He₂³⁺ at a bond length of 10, lowest δg state: from a local energy fitted at a few configurations to a proof

An electron moves around two fixed nuclei on the z axis: A, of charge 2, at z = −5, and B, of charge 2, at z = 5. Its distances are a from A and b from B. E is the lowest level with angular momentum 2 about the z axis. In atomic units, without the constant Coulomb energy between A and B,
  H = −∇²/2 + V, with V = −2/a − 2/b.
A large variational calculation gives E ≈ −0.427516 (computed), and the continuum for this symmetry starts at 0. The task is to prove a lower bound without a basis set.

The configurations are |a − b| ≤ 10 ≤ a + b. Let c = (a² + b² − 100)/(2ab), the cosine of the angle between the directions to A and B. The lowest state is unique and has no nodes beyond those that its symmetry forces, so it is χ times a function of a and b that is symmetric in a and b, where χ = (x + iy)². As ∇²χ = 0, ∇²(χf) = χΔf, where Δf = ∇²f + 2∇χ·∇f/χ. Then
  |∇a|² = 1, |∇b|² = 1, ∇a·∇b = c, Δa = 6/a, Δb = 6/b.

The local energy of φ = χ exp(−S) is
  W = Hφ/φ = V + ΔS/2 − |∇S|²/2.
For any state ψ of this form, integration by parts gives ⟨ψ|H − W|ψ⟩ = ∫|∇ψ − ψ∇φ/φ|²/2 ≥ 0, so E ≥ inf W (Barta's inequality). Here S must be finite inside the region. It may have cusps, but no kink across a surface, which would add a delta function to W. It is easy to choose the coefficients that maximize the lowest W on a sample of configurations, but that proves nothing, since the optimum tends to push W down wherever it is not sampled. So minimize W numerically to find a counterexample, a simple configuration where W is lower, add it to the sample, and optimize again. The coefficients are rounded one at a time, optimizing the rest again. Rounding can lower W a little. The final bound is a round number just below inf W, and its gap to E comes from the printed numbers. Where W can diverge, the constraint is that its leading coefficient is not negative. Limits are for ε → 0⁺.

Take S = α(a + b) + β(a − b)² + γ(a − b)⁴, for which
  W = (3α − 2)/a + 6β(a − b)/a + 12γ(a − b)³/a + (3α − 2)/b − 6β(a − b)/b − 12γ(a − b)³/b + 2β + 12γ(a − b)² − 2βc − 12γc(a − b)² − (α + 2β(a − b) + 4γ(a − b)³)²/2 − (α − 2β(a − b) − 4γ(a − b)³)²/2 − c(α + 2β(a − b) + 4γ(a − b)³)(α − 2β(a − b) − 4γ(a − b)³).
The last two terms of S were picked by scanning about 19 simple ones, with constants sized from the variational wave function. That scan already optimized S over all configurations, and proved E ≥ −0.4343 with
  S = 0.4(a + b) − 0.0201(a − b)² + 0.00003(a − b)⁴.
Here the coefficients are found again from a sample, and the known optimum's gap to E sets how finely to round, and when to stop.

Begin with a sample of typical configurations, drawn at random from the variational wave function and moved to the nearest points of a coarse grid:
  a = 12, b = 6 (on the side of B): W ≈ −0.5 + 0.75α − 2.111β − 24γ − (1.247α)² − (8β + 576γ)²
  a = 9, b = 5 (on the side of B): W ≈ −0.6222 + 0.9333α − 0.2667β + 110.9γ − (1.033α)² − (7.729β + 247.3γ)²
  a = 11, b = 7 (on the side of B): W ≈ −0.4675 + 0.7013α − 0.1558β + 64.83γ − (1.206α)² − (5.908β + 189.1γ)²
  a = 10.5, b = 1.5 (on the side of B): W ≈ −1.5238 + 2.2857α − 29.651β − 4412.6γ − (1.1819α)² − (13.98β + 2264.7γ)²

Round 1. The best coefficients for the sample are about γ = −0.0000065, β = −0.0145 and α = 0.394, and the lowest W in it is then −0.4299.
A counterexample is a = 9, b = 2 (on the side of B), where
  W ≈ −1.2222 + 1.8333α − 13.5β − 767.67γ − (0.76376α)² − (16.663β + 1633γ)².
With these coefficients that is −0.4533. Add it to the sample.

Round 2. The best coefficients for the sample are about γ = 0.000014, β = −0.0171 and α = 0.4006, and the lowest W in it is then −0.4301.
A counterexample is a = 11, b = 4 (on the side of B), where
  W ≈ −0.68182 + 1.0227α − 5.5227β − 314.05γ − (1.1918α)² − (10.658β + 1044.5γ)².
With these coefficients that is −0.4381. Add it to the sample.

Round 3. The best coefficients for the sample are about γ = 0.000042, β = −0.02073 and α = 0.409, and the lowest W in it is then −0.4312.
A counterexample is a = 10 + ε, b = ε (at B), where
  εW → 3α − 60β − 12000γ − 2.
With these coefficients that is −0.033, so W → −∞. Add it to the sample.

Round 4. The best coefficients for the sample are about γ = 0.000039, β = −0.0207 and α = 0.409, and the lowest W in it is then −0.4317.
A counterexample is a = 10.3, b = 0.3 (on the axis, on the side of B), where
  W ≈ −6.86084 + 10.2913α − 194.175β − 38835γ − (1.41421α)².
With these coefficients that is −0.4814. Add it to the sample.

Round 5. The best coefficients for the sample are about γ = 0.000037, β = −0.0206 and α = 0.409, and the lowest W in it is then −0.4318.
A counterexample is a = 11, b = 1 (on the axis, on the side of B), where
  W = −2α² + 36α/11 − 600β/11 − 120000γ/11 − 24/11.
With these coefficients that is −0.4578. Add it to the sample.

Round 6. The best coefficients for the sample are about γ = 0.000034, β = −0.0205 and α = 0.409, and the lowest W in it is then −0.4322.
A counterexample is a = 12, b = 2 (on the axis, on the side of B), where
  W = −2α² + 7α/4 − 25β − 5000γ − 7/6.
With these coefficients that is −0.4430. Add it to the sample.

Round 7. The best coefficients for the sample are about γ = 0.00003, β = −0.0202 and α = 0.406, and the lowest W in it is then −0.4325.
A counterexample is a = 10, b = 5 (on the side of B), where
  W ≈ −0.6 + 0.9α − 1.5β + 75γ − (1.118α)² − (8.66β + 433γ)².
With these coefficients that is −0.4343. Add it to the sample.

Round 8. The best coefficients for the sample are about γ = 0.000025, β = −0.0193 and α = 0.391, and the lowest W in it is then −0.4329.
A counterexample is a = 9, b = 3 (on the side of B), where
  W = −22α²/27 − 512β²/3 − 24576βγ − 884736γ² + 4α/3 − 152β/27 − 64γ − 8/9.
With these coefficients that is −0.4373. Add it to the sample.

Round 9. The best coefficients for the sample are about γ = 0.000027, β = −0.0196 and α = 0.396, and the lowest W in it is then −0.4333.
A counterexample is a = 10, b = 4 (on the side of B), where
  W ≈ −0.7 + 1.05α − 3.8β − 43.2γ − (1.0954α)² − (10.733β + 772.79γ)².
With these coefficients that is −0.4350. Add it to the sample.

Round 10. The best coefficients for the sample are about γ = 0.000033, β = −0.0208 and α = 0.399, and the lowest W in it is then −0.4337.
A counterexample is a = 9.5, b = 4.5 (on the side of B), where
  W ≈ −0.65497 + 0.98246α − 1.7544β + 87.719γ − (1.0596α)² − (9.3659β + 468.29γ)².
With these coefficients that is −0.4345. Add it to the sample.

Round 11. The best coefficients for the sample are about γ = 0.00003, β = −0.0201 and α = 0.403, and the lowest W in it is then −0.4339.
No configuration is much lower now. With S = 0.403(a + b) − 0.0201(a − b)² + 0.00003(a − b)⁴, the inequality W ≥ −0.4343, with its denominators cleared, was verified rigorously for all configurations by Bernstein subdivision. That proves E ≥ −0.4343, which leaves a gap of 0.0068 to the computed E. This bound is the same as the one that the scan had already proved. Without rounding, the lowest W in the sample could reach −0.4338 (computed). So no coefficients can give more than about that, and the rest of the gap needs more terms.